3 to 15 fermions held together by a Gaussian well in two dimensions

N identical fermions move in the two-dimensional continuum at zero total momentum, with H = Σpᵢ²/2m + Σv(rᵢⱼ) over all pairs and v(r) = −4 exp(−r²). Units are ħ = m = 1. All have the same spin. Bound the bottom E of the spectrum for N = 3, 5, 7 and 15.

Bounds are rounded outwards (lower ones down, upper ones up), with each boson energy in the summary rounded up. Gaps come from the printed numbers.

Pairs. At zero total momentum H is the sum over pairs of ap² + v with a = 2/N (Hall–Post), so an even pair is above that operator's lowest even level, and an odd pair above its lowest odd one (0 if there is none). Here every pair is odd.
Stars. H is also half the sum, over each choice of a central particle, of the others moving independently around it in ap² + v with a = 1/(N − 1) (Lévy-Leblond). They must fill its levels by Pauli's rule. Let Fₙ be the sum of the lowest n states; labels such as 1p count the levels within a partial wave. A spin state with n particles then contributes [(N − n)Fₙ + nFₙ₋₁]/2.
Upper bounds come from determinants of oscillator orbitals, the lowest being exp(−r²/2s), filled in the order x, y, xx, xy, …. With Q quanta, their internal kinetic energy is (Q + (N − 1))/2s, and their potential energy is a sum of Talmi integrals Iₖ, the means of v in the densities r²ᵏ exp(−r²/2s).

N = 3. At a ≈ 0.6667 no odd level is bound, so E = 0 and nothing binds.

N = 5. At a = 2/5 the even and odd levels are at least −1.887 and −0.313. So E ≥ 10 × (−0.313) ≥ −3.13. At a = 1/4 the lowest states are at or above −2.259 (1s), −0.826 (1p ×2) and −0.087 (2s), so E ≥ 2.5 F₄ = 2.5 × (−3.998) ≥ −10.00. The determinant has Q = 6 and ⟨H⟩ = 5/s + (79/8)I₁ − (19/4)I₂ + (39/8)I₃. No s was found that makes this negative.

N = 7. At a = 2/7 the even and odd levels are at least −2.158 and −0.676. So E ≥ 21 × (−0.676) ≥ −14.20. At a = 1/6 the lowest states are at or above −2.539 (1s), −1.273 (1p ×2), −0.427 (2s) and −0.255 (1d ×2), so E ≥ 3.5 F₆ = 3.5 × (−6.022) ≥ −21.08. The determinant has Q = 11 and ⟨H⟩ = 8.5/s + (173/8)I₁ − (39/2)I₂ + (207/8)I₃ − (53/4)I₄ + (25/4)I₅. At s = 0.502, I₀, I₁, … ≈ −1.996, −0.9960, −0.4970, −0.2480, −0.1238, −0.06176, so ⟨H⟩ ≈ 16.932 − 17.010 and E ≤ −0.07.

N = 15. At a = 2/15 the even and odd levels are at least −2.676 and −1.506. So E ≥ 105 × (−1.506) ≥ −158.2. At a = 1/14 the lowest states are at or above −3.004 (1s), −2.086 (1p ×2), −1.331 (2s), −1.256 (1d ×2), −0.679 (2p ×2), −0.527 (1f ×2), −0.234 (3s), −0.162 (2d ×2) and −0.001 (just under the continuum), so E ≥ 7.5 F₁₄ = 7.5 × (−13.990) ≥ −105.0. The determinant has Q = 40 and ⟨H⟩ = 27/s + ⟨V⟩. At s = 0.288, ⟨H⟩ ≈ 93.8 − 112.8 and E ≤ −19.0.

Summary, without the cases in which nothing binds. The first bound puts every pair in the even level. The gap is between the best lower bound and the upper one, relative to the size of the lower bound.
N | no Pauli rule | parity | stars | upper bound | gap
5 | −18.87 | −3.13 | −10.00 | 0 | –
7 | −45.32 | −14.20 | −21.08 | −0.07 | 100% (parity)
15 | −281.0 | −158.2 | −105.0 | −19.0 | 82% (stars)
Subtracting the energy of a Gaussian state of as many bosons proves that antisymmetry costs at least −3.13 + 18.70 = 15.57 for N = 5, −14.20 + 45.10 = 30.90 for N = 7 and −105.0 + 280.6 = 175.6 for N = 15.